Four particles on a line with contact forces, of masses 6, 1, 2 and 3

In the 1D continuum (ħ = 1), four particles with masses 6, 1, 2 and 3 have
H = p₁²/12 + p₂²/2 + p₃²/4 + p₄²/6 − 3δ(x₁₂) − 2δ(x₁₃) − δ(x₁₄) − δ(x₂₃).
E is the bottom of the spectrum at zero total momentum. Here xᵢⱼ = xᵢ − xⱼ.

Final and intermediate bounds are rounded outwards (lower ones down, upper ones up). Percentage gaps come from the printed bounds.

1. Pairs. If the momentum k is conjugate to a separation x, the lowest level of ak² − gδ(x) is −g²/(4a). A sum of such terms is at least the sum of their minima, and repulsions can be dropped. If each particle splits its kinetic energy equally among its attractive pairs, they get a = 5/18, 11/72, 7/36, 3/8, and E ≥ −(9/(5/18) + 4/(11/72) + 1/(7/36) + 1/(3/8))/4 ≥ −16.60.

2. Local energy. The kinks of ψ = exp(−(1/21)(54|x₁₂| + 63|x₁₃| + 42|x₁₄| + 14|x₂₃|)) cancel every δ. With the particles in a given order, ψ decays along each gap at a rate that sums the coefficients across it. Let Q = Σ (change of rate at a particle)²/(its mass). With rates in units of 1/21, Hψ/ψ = −(1/882)Q. Up to symmetry the orders are
1234: rates 159, 119, 42; Q = 159²/6 + 40² + 77²/2 + 42²/3 = 9366
1243: rates 159, 119, 77; Q = 159²/6 + 40² + 42²/3 + 77²/2 = 9366
1324: rates 159, 110, 42; Q = 159²/6 + 49²/2 + 68² + 42²/3 = 10626
1342: rates 159, 110, 68; Q = 159²/6 + 49²/2 + 42²/3 + 68² = 10626
1423: rates 159, 117, 77; Q = 159²/6 + 42²/3 + 40² + 77²/2 = 9366
1432: rates 159, 117, 68; Q = 159²/6 + 42²/3 + 49²/2 + 68² = 10626
2134: rates 68, 119, 42; Q = 68² + 51²/6 + 77²/2 + 42²/3 = 8610
2143: rates 68, 119, 77; Q = 68² + 51²/6 + 42²/3 + 77²/2 = 8610
2314: rates 68, 117, 42; Q = 68² + 49²/2 + 75²/6 + 42²/3 = 7350
2413: rates 68, 110, 77; Q = 68² + 42²/3 + 33²/6 + 77²/2 = 8358
3124: rates 77, 110, 42; Q = 77²/2 + 33²/6 + 68² + 42²/3 = 8358
3214: rates 77, 117, 42; Q = 77²/2 + 40² + 75²/6 + 42²/3 = 6090
By Barta's inequality a worst order, 1324, gives E ≥ −(1/882)·10626 = −253/21 ≥ −12.05.

3. The same ψ as a trial state. An order's weight is its relative multiplicity (1 unless marked) over the product of its rates:
Σ weights = 1/794682 + 1/1456917 + 1/734580 + 1/1189320 + 1/1432431 + 1/1265004 + 1/339864 + 1/623084 + 1/334152 + 1/575960 + 1/355740 + 1/378378 ≤ 0.000020366,
Σ weights·Q = 9366/794682 + 9366/1456917 + 10626/734580 + 10626/1189320 + 9366/1432431 + 10626/1265004 + 8610/339864 + 8610/623084 + 7350/334152 + 8358/575960 + 8358/355740 + 6090/378378 = 184/1071 ≥ 0.17180,
so E ≤ −(1/882)·0.17180/0.000020366 ≤ −9.56.

Result: −12.05 ≤ E ≤ −9.56. Relative to the trial state's total binding, 9.56, the gaps are 73.6% (equal shares) and 26.0% (local energy). Orders equivalent to 1324 hold 6.7% of ψ², and those equivalent to 2314, with the largest weight, hold 14.7%.

The same argument bounds each pair of fragments. Their largest Q add up to one of these values, each shown for one split:
234 and 1: 14² + 14²/2 = 294
134 and 2: 105²/6 + 63²/2 + 42²/3 = 4410
124 and 3: 96²/6 + 54² + 42²/3 = 5040
123 and 4: 117²/6 + 49²/2 + 68² = 8106
34 and 12: 54²/6 + 54² = 3402
24 and 13: 63²/6 + 63²/2 = 2646
23 and 14: 14² + 14²/2 + 42²/6 + 42²/3 = 1176
So the break-up threshold is at least −(1/882)·8106 ≥ −9.20, and the cluster is bound by at least 0.36.